A Jastrow factor for the transverse-field Ising model on a triangle with three tails

Each site has a spin ½ with Pauli matrices X, Y, Z, and a string is a product of these. Enclose the lowest eigenvalue E₀ of
  (a) H = 2Z₁Z₂ + 2Z₁Z₃ + Z₁Z₄ + 2Z₂Z₃ + Z₂Z₅ + Z₃Z₆ − 5X₁ − 5X₂ − 5X₃ − 5X₄ − 5X₅ − 5X₆
  (b) H = 2Z₁Z₂ + 2Z₁Z₃ − 2Z₁Z₄ + 2Z₂Z₃ − 2Z₂Z₅ − 2Z₃Z₆ − 5X₁ − 5X₂ − 5X₃ − 2X₄ − 2X₅ − 2X₆
  (c) H = −2Z₁Z₂ − 2Z₁Z₃ − 2Z₁Z₄ − 2Z₂Z₃ − 2Z₂Z₅ − 2Z₃Z₆ − X₁ − X₂ − X₃ − X₄ − X₅ − X₆

Bounds are rounded outwards (lower ones down, upper ones up). Percentages come from the rounded numbers as printed.

(a) Call a bond broken if its ZZ term is positive, and let ψ be the product of a factor x for each broken bond. No off-diagonal element of H is positive, so the least value of Hψ/ψ is a lower bound (Barta). Flipping a spin multiplies ψ by x for each of its bonds that breaks, and by 1/x for each that heals. Divide the size of each ZZ coupling into shares for its first and second site. Then Hψ/ψ is a sum over sites of a field term, the coefficient of X times those factors, and a bond term, the shares of the broken bonds minus those of the others. Each site can be minimized separately. Take
bond | x | shares of its two sites
1–2 | 4/5 | 1, 1
1–3 | 4/5 | 1, 1
1–4 | 7/8 | 1/2, 1/2
2–3 | 4/5 | 1, 1
2–5 | 7/8 | 1/2, 1/2
3–6 | 7/8 | 1/2, 1/2
Each line names a site's bonds, and gives its field term plus its bond term for every pattern, in binary order with 1 for broken (00, 01, 10, 11 for two bonds):
  sites 1 (1–2, 1–3, 1–4), 2 (1–2, 2–3, 2–5) and 3 (1–3, 2–3, 3–6), x = (4/5, 4/5, 7/8), shares (1, 1, 1/2): −14/5 − 5/2, −128/35 − 3/2, −35/8 − 1/2, −40/7 + 1/2, −35/8 − 1/2, −40/7 + 1/2, −875/128 + 3/2, −125/14 + 5/2; least −45/7
  sites 4 (1–4), 5 (2–5) and 6 (3–6), x = (7/8), shares (1/2): −35/8 − 1/2, −40/7 + 1/2; least −73/14
So E₀ ≥ −45/7 − 45/7 − 45/7 − 73/14 − 73/14 − 73/14 = −489/14 ≥ −34.9286.

For an upper bound, take these blocks side by side (unnormalized, with Z = 1 on ↑):
  2|↑↑↑⟩ + 3|↑↑↓⟩ + 3|↑↓↑⟩ + 3|↑↓↓⟩ + 3|↓↑↑⟩ + 3|↓↑↓⟩ + 3|↓↓↑⟩ + 2|↓↓↓⟩ on sites 1, 2 and 3, with ⟨X₁⟩ = ⟨X₂⟩ = ⟨X₃⟩ = 30/31, ⟨Z₁⟩ = ⟨Z₂⟩ = ⟨Z₃⟩ = 0, ⟨Z₁Z₂⟩ = ⟨Z₁Z₃⟩ = ⟨Z₂Z₃⟩ = −5/31
  |↑⟩ + |↓⟩ on site 4, with ⟨X₄⟩ = 1, ⟨Z₄⟩ = 0
  |↑⟩ + |↓⟩ on site 5, with ⟨X₅⟩ = 1, ⟨Z₅⟩ = 0
  |↑⟩ + |↓⟩ on site 6, with ⟨X₆⟩ = 1, ⟨Z₆⟩ = 0
A term's mean is the product of its parts' means in the blocks. This gives ⟨H⟩ = 2·(−5/31) + 2·(−5/31) + 2·(−5/31) − 5·(30/31) − 5·(30/31) − 5·(30/31) − 5 − 5 − 5 = −945/31 ≤ −30.4838.

Hence −34.9286 ≤ E₀ ≤ −30.4838, a gap of 15% of the trial energy's depth below the spectrum's mean (at 0). Numerically (uncertified) E₀ ≈ −30.6434, so the lower bound has 96% of the slack.

(b) Take
bond | x | shares of its two sites
1–2 | 7/8 | 1, 1
1–3 | 7/8 | 1, 1
1–4 | 3/4 | 5/4, 3/4
2–3 | 7/8 | 1, 1
2–5 | 3/4 | 5/4, 3/4
3–6 | 3/4 | 5/4, 3/4
The site terms are
  sites 1 (1–2, 1–3, 1–4), 2 (1–2, 2–3, 2–5) and 3 (1–3, 2–3, 3–6), x = (7/8, 7/8, 3/4), shares (1, 1, 5/4): −735/256 − 13/4, −245/48 − 3/4, −15/4 − 5/4, −20/3 + 5/4, −15/4 − 5/4, −20/3 + 5/4, −240/49 + 3/4, −1280/147 + 13/4; least −1567/256
  sites 4 (1–4), 5 (2–5) and 6 (3–6), x = (3/4), shares (3/4): −3/2 − 3/4, −8/3 + 3/4; least −9/4
So E₀ ≥ −1567/256 − 1567/256 − 1567/256 − 9/4 − 9/4 − 9/4 = −6429/256 ≥ −25.1133.

For an upper bound, take these blocks side by side:
  4|↑↑⟩ + 3|↑↓⟩ + 3|↓↑⟩ + 4|↓↓⟩ on sites 1 and 4, with ⟨X₁⟩ = ⟨X₄⟩ = 24/25, ⟨Z₁⟩ = 0, ⟨Z₁Z₄⟩ = 7/25
  4|↑↑⟩ + 3|↑↓⟩ + 3|↓↑⟩ + 4|↓↓⟩ on sites 2 and 5, with ⟨X₂⟩ = ⟨X₅⟩ = 24/25, ⟨Z₂⟩ = 0, ⟨Z₂Z₅⟩ = 7/25
  4|↑↑⟩ + 3|↑↓⟩ + 3|↓↑⟩ + 4|↓↓⟩ on sites 3 and 6, with ⟨X₃⟩ = ⟨X₆⟩ = 24/25, ⟨Z₃⟩ = 0, ⟨Z₃Z₆⟩ = 7/25
This gives ⟨H⟩ = −2·(7/25) − 2·(7/25) − 2·(7/25) − 5·(24/25) − 5·(24/25) − 5·(24/25) − 2·(24/25) − 2·(24/25) − 2·(24/25) = −21.84.

Hence −25.1133 ≤ E₀ ≤ −21.84, a gap of 15% of the trial energy's depth below the spectrum's mean (at 0). Numerically E₀ ≈ −22.3680, so the lower bound has 84% of the slack.

(c) Take
bond | x | shares of its two sites
1–2 | 3/4 | 1, 1
1–3 | 3/4 | 1, 1
1–4 | 1/3 | 3/4, 5/4
2–3 | 3/4 | 1, 1
2–5 | 1/3 | 3/4, 5/4
3–6 | 1/3 | 3/4, 5/4
The site terms are
  sites 1 (1–2, 1–3, 1–4), 2 (1–2, 2–3, 2–5) and 3 (1–3, 2–3, 3–6), x = (3/4, 3/4, 1/3), shares (1, 1, 3/4): −3/16 − 11/4, −27/16 − 5/4, −1/3 − 3/4, −3 + 3/4, −1/3 − 3/4, −3 + 3/4, −16/27 + 5/4, −16/3 + 11/4; least −47/16
  sites 4 (1–4), 5 (2–5) and 6 (3–6), x = (1/3), shares (5/4): −1/3 − 5/4, −3 + 5/4; least −7/4
So E₀ ≥ −47/16 − 47/16 − 47/16 − 7/4 − 7/4 − 7/4 = −225/16 = −14.0625.

For an upper bound, take these blocks side by side:
  7|↑⟩ + |↓⟩ on site 1, with ⟨X₁⟩ = 7/25, ⟨Z₁⟩ = 24/25
  7|↑⟩ + |↓⟩ on site 2, with ⟨X₂⟩ = 7/25, ⟨Z₂⟩ = 24/25
  7|↑⟩ + |↓⟩ on site 3, with ⟨X₃⟩ = 7/25, ⟨Z₃⟩ = 24/25
  4|↑⟩ + |↓⟩ on site 4, with ⟨X₄⟩ = 8/17, ⟨Z₄⟩ = 15/17
  4|↑⟩ + |↓⟩ on site 5, with ⟨X₅⟩ = 8/17, ⟨Z₅⟩ = 15/17
  4|↑⟩ + |↓⟩ on site 6, with ⟨X₆⟩ = 8/17, ⟨Z₆⟩ = 15/17
This gives ⟨H⟩ = −2·(24/25)·(24/25) − 2·(24/25)·(24/25) − 2·(24/25)·(15/17) − 2·(24/25)·(24/25) − 2·(24/25)·(15/17) − 2·(24/25)·(15/17) − 7/25 − 7/25 − 7/25 − 8/17 − 8/17 − 8/17 ≤ −12.8637.

Hence −14.0625 ≤ E₀ ≤ −12.8637, a gap of 9.3% of the trial energy's depth below the spectrum's mean (at 0). Numerically E₀ ≈ −12.9847, so the lower bound has 90% of the slack.